Casimir inequalities for a spin-(½, ½, 1, ½) Heisenberg strip with four sites, one triangle, one square and one pendant spin per cell

Each cell n ∈ ℤ has spins aₙ, bₙ, cₙ and dₙ of lengths ½, ½, 1 and ½ (ħ = 1), and

H = Σₙ [aₙ·bₙ + aₙ·cₙ + bₙ·cₙ + aₙ·aₙ₊₁ + bₙ·bₙ₊₁ + cₙ·dₙ].

Bound the ground-state energy per cell, e, in exact rationals by adding angular momenta.

Bounds and percentage ranges are rounded outwards (lower ends down, upper ends up), but a fraction's decimal after ≈ is rounded to the nearest. The gap and percentages come from the printed bounds.

Averaged over n, let x = ⟨aₙ·bₙ⟩, y = ⟨aₙ·cₙ + bₙ·cₙ⟩/2, z = ⟨aₙ·aₙ₊₁ + bₙ·bₙ₊₁⟩/2 and u = ⟨cₙ·dₙ⟩, so that e = x + 2y + 2z + u. A block here is two groups of spins, with one coupling inside each and one between them. The pairs in a group of total length A add up to [A(A + 1) − Σs(s + 1)]/2, and groups of lengths A ≥ B have a scalar product in [−B(A + 1), AB]. A block's lowest level, averaged over its images under the lattice's symmetries, is a linear inequality on the means, and a linear program combines these.

Single bonds give x ≥ −3/4, y ≥ −1, z ≥ −3/4 and u ≥ −1, so e ≥ −3/4 − 2 − 3/2 − 1 = −21/4 = −5.25.

Blocks of three spins:
- With a₁ + b₁ of length 0 or 1, c₁·(a₁ + b₁) + 2 a₁·b₁ is at least 0 − 3/2 = −3/2 or −2 + 1/2 = −3/2, so x + y ≥ −3/4 (the last optimum had −7/4).
- a₁·(c₁ + a₂) ≥ −½×(3/2 + 1), so y + z ≥ −5/4 (was −7/4).
- a₂·(a₁ + a₃) ≥ −½×(1 + 1), so z ≥ −1/2 (was −3/4).
Then e = (x + y) + (y + z) + z + u ≥ −3/4 − 5/4 − 1/2 − 1 = −7/2 = −3.5. An optimal point is x = 0, y = −3/4, z = −1/2, u = −1.

Blocks of four spins:
- a₂·(a₁ + c₂ + a₃) ≥ −½×(2 + 1), so y + 2z ≥ −3/2 (was −7/4).
Then e = (x + y) + (y + 2z) + u ≥ −3/4 − 3/2 − 1 = −13/4 = −3.25. An optimal point is x = 0, y = −3/4, z = −3/8, u = −1. Such blocks of five or six gain nothing in x, y, z and u alone.

Bring in the uncoupled p = ⟨aₙ·dₙ + bₙ·dₙ⟩/2, which must cancel in the end:
- (a₁ + b₁ + c₁ + d₁)² ≥ 3/4 (spin ½ or more) puts its six pairs' sum at or above (3/4 − 3×3/4 − 2)/2, so x + 2y + u + 2p ≥ −7/4.
- With a₁ + b₁ of length 0 or 1, −2 d₁·(a₁ + b₁) + a₁·b₁ is at least 0 − 3/4 = −3/4 or −1 + 1/4 = −3/4, so x − 4p ≥ −3/4.
Then e = (2/3)(x + 2y + u + 2p) + (1/3)(x − 4p) + (2/3)(y + 2z) + (2/3)z + (1/3)u ≥ −7/6 − 1/4 − 1 − 1/3 − 1/3 = −37/12 ≈ −3.0833. An optimal point is x = −1/12, y = −1/2, z = −1/2, u = −1, p = 1/6.

Bring in the uncoupled q = ⟨aₙ·cₙ₊₁ + bₙ·cₙ₊₁ + cₙ·aₙ₊₁ + cₙ·bₙ₊₁⟩/4 and r = ⟨aₙ·aₙ₊₂ + bₙ·bₙ₊₂⟩/2, which must cancel in the end:
- With a₂ + b₂ of length 0 or 1, −c₁·(a₂ + b₂) + a₂·b₂ is at least 0 − 3/4 = −3/4 or −1 + 1/4 = −3/4, so x − 2q ≥ −3/4.
- With a₁ + c₂ + a₃ of length 0, 1 or 2, 4 a₂·(a₁ + c₂ + a₃) + a₁·c₂ + a₁·a₃ + c₂·a₃ is at least 0 − 7/4 = −7/4, −4 − 3/4 = −19/4 or −6 + 5/4 = −19/4, so 4y + 8z + 2q + r ≥ −19/4.
- a₁·a₃ ≤ ½×½, so r ≤ 1/4.
Then e = (1/2)(x + 2y + u + 2p) + (1/4)(x − 4p) + (1/4)(x − 2q) + (1/4)(4y + 8z + 2q + r) + (1/2)u − (1/4)r ≥ −7/8 − 3/16 − 3/16 − 19/16 − 1/2 − 1/16 = −3. An optimal point is x = −1/4, y = −3/8, z = −1/2, u = −1, p = 1/8, q = 1/4, r = 1/4.

All two-group blocks of up to six among nine consecutive spins (ordered a₁, b₁, c₁, d₁, a₂, …), with 18 unknowns, stay at −3. The uncoupled p, q and r were picked with hindsight, by trying subsets of the means in this program's certificate.

From above, take products of blocks in which two groups at full length are coupled to their least total spin. The projection theorem gives the moments, and a bond between blocks has their product. Periods of 1 and 2 cells were searched.
- Single spins, repeated every two cells: point a₁, b₁, d₁, c₂ up and c₁, a₂, b₂, d₂ down. Then x = 1/4, y = −1/2, z = −1/4 and u = −1/2, so e ≤ −7/4 = −1.75.
- Pairs, repeated every two cells: couple a₁ with a₂ to a singlet, so that ⟨a₁·a₂⟩ = −3/4; couple c₁ with d₁ to total spin ½, pointing down, so that ⟨c₁·d₁⟩ = −1, ⟨cᶻ₁⟩ = −2/3 and ⟨dᶻ₁⟩ = 1/6; likewise c₂ with d₂, pointing up; point b₁ up and b₂ down. Then x = 0, y = (−2×1/3 + 2×0)/4 = −1/6, z = (−3/4 + 0 − 2×1/4)/4 = −5/16 and u = −1, so e ≤ −47/24 ≈ −1.9583.
- Up to five spins, repeated every two cells: couple a₁ + b₁ + d₁ (spin 3/2) with c₁ to total spin ½, pointing up, so that, for example, ⟨a₁·c₁⟩ = −5/6, ⟨aᶻ₁⟩ = 5/18 and ⟨cᶻ₁⟩ = −1/3; likewise a₂ + b₂ + d₂ with c₂, pointing down. Then x = 1/4, y = −5/6, z = −25/324 and u = −5/6, so e ≤ −779/324 ≈ −2.4043.

Numerically, locally translation-invariant density matrices on 10 spins certify e ≥ −2.820 (0.9 s for the best cluster tried), and a matrix-product state of bond dimension 32 certifies e ≤ −2.738 (1 s). The gap between the rational bounds −3 and −779/324 is 0.596, about 22% of |e| ≈ 2.738. By the numerical bounds, the rational lower bound's own error is 30 to 44% of that gap.

The matrix-product state has x = 0.1617, y = −0.6654, z = −0.3161, u = −0.9370, p = 0.2101, q = 0.2825 and r = 0.1278 (uncertified). Its excess over −3, which includes its own error, is the sum of each inequality's slack times its multiplier:

inequality | slack | multiplier | product
x + 2y + u + 2p ≥ −7/4 | 0.0641 | 1/2 | 0.0321
x − 4p ≥ −3/4 | 0.0713 | 1/4 | 0.0178
x − 2q ≥ −3/4 | 0.3467 | 1/4 | 0.0867
4y + 8z + 2q + r ≥ −19/4 | 0.2524 | 1/4 | 0.0631
u ≥ −1 | 0.0630 | 1/2 | 0.0315
r ≤ 1/4 | 0.1222 | 1/4 | 0.0306

These products, from the rounded means, add up to 0.2618.